Bose–Hubbard model on the body-centred tetragonal lattice at filling 1

Each site of the infinite body-centred tetragonal lattice (square layers, each site above the centre of a square) holds any number of bosons, n = b†b. A site has 4 in-plane bonds and 8 interlayer bonds.
H = −Σ_in-plane K_ij − ½ Σ_interlayer K_ij + Σ u_i, with K_ij = b_i†b_j + h.c. and u = 30n(n − 1).
Bound e, the lowest energy per site at mean density ⟨n⟩ = 1.

Bounds and percentage ranges are rounded outwards (lower ends down, upper ends up). Gaps and other percentages come from the printed numbers.

Anderson's bound writes H as a sum of overlapping cluster Hamiltonians h, each at least its lowest level. A chemical potential handles the density: replacing u by v = u − 4n shifts e by −4. Each h conserves N = Σ n, so small N can be diagonalized (levels at or near the minimum are rounded down, to certified floors). For the tail of large N, h is bounded by a sum of one-site floors, since ±K_ij ≤ n_i + n_j.
An in-plane bond has h = −K₁₂ + (1/8)(v₁ + v₂). On |1, 1⟩, |2, 0⟩ (symmetrized) it is [−1, −2; −2, 13/2]. For N = 0…2 the lowest levels are 0, −1.5001, −1.5001. For whole n the floor is 3.75n² − 5.25n ≥ 5n − 6.5 on each end, so h ≥ 5N − 13, which is at least 2 from N = 3 on.
An interlayer bond has 1/2 times the h of an in-plane bond.
So e ≥ 4 + 2 × (−1.5001) + 4 × (−0.7501) ≥ −2.001.

For the star of bonds around a site, let h be 0.72u − 19.79n at the centre, plus the mean of 0.14u − 1.77n − 2K over its 4 in-plane neighbours, plus the mean of 0.14u − 0.74n − 2K over its 8 interlayer neighbours. For N = 0…15 the lowest levels are 0, −19.867, −20.461, −20.989, −21.448, −21.823, −22.02, −22.186, −22.326, −22.44, −22.529, −22.591, −22.623, −22.622, −21.866, −21.06, and none is below −20.209 from there to N = 22. For whole n the floor is 21.6n² − 45.39n ≥ 1.2n − 24.99 on the centre, 1.05n² − 1.9925n ≥ 1.2n − 2.185 on each of 4 tips and 0.525n² − 0.8675n ≥ 1.2n − 2.035 on each of 8 tips, so h ≥ 1.2N − 50.01, which is at least −22.41 from N = 23 on. The stars add up to H with u replaced by u − 22.3n, so e ≥ 22.3 − 22.623 ≥ −0.323.

Trial states bound e from above. The best Gutzwiller product of one-site states that was found has n = 1. On-site energy 0 and hopping 0 give e ≤ 0.000. Products of clusters of 2 sites, holding 1/4 of the in-plane bonds, give −0.033. Those of 3 sites, holding 1/3 of the in-plane bonds, give −0.044. Those of 4 sites, holding 1/2 of the in-plane bonds, give −0.066. A pair gas starts from n = 1 everywhere, with energy 0. Exciting a bond to (|2, 0⟩ + |0, 2⟩)/√2 costs Δ = 60, with matrix element τ = 2 and 1 on in-plane and interlayer bonds. Let ψ be the square root of a distribution that excites disjoint bonds with weight y² each, y = 0.033 and 0.016. As ψ ≥ 0 and no off-diagonal element of H is positive, other hops can be dropped, and a bond that is excited with probability w adds at most w(Δ − 2τ/y). The monomer–dimer recursion gives w ≥ 0.001076 and 0.0002528. With 2 and 4 bonds per site that adds at most −0.197, so e ≤ −0.197.

In the table, a cluster's bonds first have equal weights within a class, each with its share of its ends. Then each u, n and bond gets its own weight. The chemical potential is optimized for every entry. Sectors up to the listed N are certified one by one, on symmetric states, which hold the lowest level by Perron–Frobenius. A 4-clique is four mutually bonded sites. An asterisk means that the tail's floor is reached, so a higher N could do better. Gaps from the reweighted bounds to −0.197 are relative to T = 0.387, the size of the retained hopping energy in the pair gas.
clusters | sites | N ≤ | states in the largest sector | e ≥ (equal) | e ≥ (reweighted) | gap | seconds
bonds | 2, 2 | 24 | 13 | −2.001 | −2.001 | 466% | 0.2
triangles | 3 | 6 | 16 | −1.288 | −1.250 | 272% | 0.1
4-cliques | 4 | 8 | 29 | −0.978 | −0.978 | 202% | 0.06
stars | 13 | 22 | 85558 | −0.409 | −0.321* | 32% | 200

For the stars, leaving the weights of n or of u unoptimized gives −0.390 or −0.409. With all weights free, also making equivalent sites agree on every P(n) up to n = 4 adds nothing visible. Thus −0.321 ≤ e ≤ −0.197, and the Gutzwiller bound is too high by 50% to 83% of T.

With the hopping scaled by s, using reweighted 4-cliques:
s | e ≥ | Gutzwiller e ≤ | its largest |⟨b⟩|
1/4 | −0.053 | 0.000 | 0
1/2 | −0.222 | 0.000 | 0
3/4 | −0.525 | 0.000 | 0
5/4 | −1.593 | 0.000 | 0
3/2 | −2.376 | −0.201 | 0.47
2 | −4.415 | −1.717 | 0.71
As e is concave in s, the true hopping energy at s = 1 is at least (−4.415 + 0.197)/1 = −4.218 and at most (−0.197 + 0.053)/0.75 = −0.192.